Bottom of the lowest band, from local energies, in a face-centred cubic lattice with space group Fd3̄m

A particle in the infinite continuum has H = −∇² + V, where

V = −3 C₁
C₁ = sin(x + y) sin z + cos(x − y) cos z

Lengths are in units of a/2π and energies of (2πħ/a)²/2m, for a cube of side a. Reciprocal vectors G = (h, j, l) have integer entries that are all even or all odd, and |G|² = h² + j² + l². Bound the least energy E₀, which is measured from V's mean. “+ cyclic” adds the two images, under x → y → z → x, of all the terms before it in its sum.

Bounds are rounded outwards (lower ones down, upper ones up). Percentages come from the printed numbers.

Term by term V ≥ −(3×2) = −6, and subdividing the cell proves V ≥ v = −4.25. To improve on E₀ ≥ −4.25, write H = (∇ + ∇S)†·(∇ + ∇S) + ε, with S real and periodic. Here ε = V + ∇²S − |∇S|² is the local energy of exp(−S). The first term is nonnegative and annihilates exp(−S), so min ε ≤ E₀ ≤ max ε (Barta).

Build S from C₁. Each symmetrized wave C below has −∇²C = tC, so its coefficient in ∇Cᵢ·∇Cⱼ is that in CᵢCⱼ times (tᵢ + tⱼ − t)/2.

wave | t | size at most
C₁ | 3 | 2
C₂ = cos(2x + 2y) − cos(2x − 2y) + cyclic | 8 | 6
C₃ = cos 2x cos 2y cos 2z | 12 | 1

C₁² = 1/2 − (1/4) C₂ + (1/2) C₃, so |∇C₁|² = 3/2 + (1/4) C₂ − (3/2) C₃

For S = s₁C₁, ε has mean −1.5 s₁², and its terms include C₁ times −3 − 3 s₁.

The coefficient −1 would make ∇²S cancel V. Tuned for a term-by-term estimate, S = −0.67 C₁ gives
ε = −0.67335 − 0.99 C₁ − 0.112225 C₂ + 0.67335 C₃.
The waves add up to at most 3.327 in size, so E₀ ≥ −4.01.

Tuned for the true minimum, S = −0.64 C₁ gives
ε = −0.6144 − 1.08 C₁ − 0.1024 C₂ + 0.6144 C₃.
Subdivision proves −1.67 ≤ ε ≤ 1.6 everywhere.

Since min ε is concave in S, it can be maximized numerically, and then proved by subdivision. The listed waves join S in order of their terms' sizes in the last ε above. The shortfall is measured from the upper end of −1.19391 ≤ E₀ ≤ −1.19390, which Ritz's method and a Schur complement give in 934 fully symmetric functions (the ground state is positive, so it has that symmetry).

waves in S | rounded coefficient of C₁ | E₀ ≥ | relative shortfall | time
C₁ | −0.64 | −1.67 | 40% | 69 ms
+ C₂, C₃ | −0.80 | −1.283 | 7.5% | 1.5 s
+ 3 more from the previous row's ε | −0.85 | −1.216 | 1.9% | 0.5 s
+ 6 more from the previous row's ε | −0.87 | −1.1997 | 0.49% | 0.8 s

The dual of the first row minimizes the energy over densities subject only to the uncertainty relation ⟨−∇²⟩ ≥ (9/4) ⟨C₁⟩²/⟨3/2 + (1/4) C₂ − (3/2) C₃⟩. These means are uncertified:

mean of | relaxed density | ground state
C₁ | 0.82 | 0.67
−∇² | 0.78 | 0.81

Second-order perturbation theory gives −3²×(1/2)/3 ≈ −1.500, which is provably too low, by about 26% of |E₀|.